The ⁴U terms of h⁵ with a reversed quadrupole force: a test of Hund's first rule by pair counting

Five electrons occupy the 22 states of one l = 5 shell, without spin–orbit coupling. With n_λ the number of pairs of orbital angular momentum λ,
H = 100 n₀ − 84 n₁ − 49 n₂ − 72 n₃ − 14 n₄ − 6 n₅ + 49 n₆ + 41 n₇ + 59 n₈ − 18 n₉ − 39 n₁₀,
scaled and rounded from Coulomb repulsion on a sphere's surface, with the monopole part dropped and the quadrupole part reversed. Bound E, the lowest of the four ⁴U terms, and compare it with the term that Hund's rules pick.

Bounds are rounded outwards (lower ones down, upper ones up), the certificate's collected terms down, and the distance to Hund's term down. Gaps and percentages come from the printed numbers.

Hund's term ⁶U occurs once and contains the determinant with m = 5, 4, 3, 2, 1 up. That has n₃ ≈ 0.408, n₅ = 4/3, n₇ ≈ 2.89 and n₉ ≈ 5.37, so, from the unrounded numbers, E(⁶U) ≈ −15.65.

Minimizing ⟨H⟩ over mean n_λ ≥ 0, under conditions that every state obeys, bounds E from below. Of the 10 pairs, spin 3/2 makes Y = n₁ + n₃ + n₅ + n₇ + n₉ = S(S + 1)/2 + 3·5·3/8 = 15/2 triplets. L = 15 fixes X = 2 n₁ + 6 n₂ + 12 n₃ + 20 n₄ + 30 n₅ + 42 n₆ + 56 n₇ + 72 n₈ + 90 n₉ + 110 n₁₀ at 240 + 5·3·30 = 690. So E ≥ −427.5, at n₁ = 65/22, n₉ = 50/11 and n₁₀ = 5/2. The squares of the charge and spin multipoles of rank k ≤ 10 can't be negative: G_k = 5 + 2 Σ R_k n_λ ≥ 0 and G′_k = 15 + 2 (Σ_(λ odd) − 3 Σ_(λ even)) R_k n_λ ≥ 0, with the 6j symbol R_k = 11(−1)^λ{5 5 λ; 5 5 k}. With v particles unpaired (the seniority), the quasi-spin Casimir gives n₀ = (5 − v)(19 − v)/44. Only v = 5 occurs here, so n₀ = 0.

Each step imposes the violated condition that raises the bound most. Bounds come from the unrounded minima.
1. G₃ = 5 − (2730 n₀ + 2184 n₁ + 1232 n₂ + 129 n₃ − 805 n₄ − 1260 n₅ − 1036 n₆ − 168 n₇ + 924 n₈ + 1260 n₉ − 900 n₁₀)/1365 is −2.27 there. Imposing G₃ ≥ 0 gives E ≥ −420.4, at n₁ ≈ 1.54, n₃ ≈ 1.59, n₉ ≈ 4.36 and n₁₀ = 5/2. In its place, G₅ (which was −0.29) would give −426.9.
Now all 20 hold. For a certificate, subtract the conditions with rounded multipliers, collect terms, and give all 10 pairs the lowest coefficient:
H ≥ H − 3.15 G₃ − 40.5 (Y − 15/2) − 0.726 (X − 690)
≥ 788.940 + 106.300 n₀ − 120.912 n₁ − 50.513 n₂ − 120.915 n₃ − 30.378 n₄ − 71.188 n₅ + 16.117 n₆ − 40.544 n₇ + 8.860 n₈ − 120.933 n₉ − 120.937 n₁₀
≥ 788.940 − 10·120.937 ≥ −420.5. The unrounded certificate, which isn't printed, proves the stronger −420.4.

The best ⁴U vector in 12 determinants, with n_λ ≈ 0, 0.49, 0, 0.61, 0.31, 1.05, 0.20, 1.57, 0.28, 3.77, 1.70, gives E ≤ −138.7. Its excess of 281.8 over −420.5 comes from the certificate's terms (multiplier times value in the unrounded state), led by 80.393·1.57 for n₇ (45%), 49.749·1.05 for n₅ (19%), 129.797·0.282 for n₈ (13%), 90.559·0.310 for n₄ (10%) and 137.054·0.204 for n₆ (10%). The linear program (4 ms) leaves a gap of 229% of 123.0, that vector's distance to ⁶U. For O cubic in the fermion operators, O†O + OO† ≥ 0 has no three-body part. These T1 and T2 conditions (0.2 s) raise the bound to −345.5 (gap 168%).
So −329.9 ≤ E − E(⁶U) ≤ −123.0, with the lower bound from the run with T1 and T2, whose own certificate isn't printed. The trial state proves that ⁶U isn't the ground term.

Lower and upper bounds on the lowest term of each of these types, measured from ⁶U:
term | how many | linear program | + T1, T2 | at most
⁴O | 12 | −471.7 | −430.5 | −201.9
⁴Q | 10 | −458.3 | −410.7 | −262.4
⁴R | 8 | −443.8 | −388.8 | −209.3
⁴T | 6 | −426.6 | −364.1 | −161.5
⁴U | 4 | −404.8 | −329.9 | −123.0
⁴V | 3 | −381.6 | −292.9 | −71.2
⁴W | 2 | −356.9 | −243.7 | −74.1
⁴X | 1 | −330.8 | −190.7 | 15.7
⁴Y | 1 | −303.2 | −133.1 | −37.0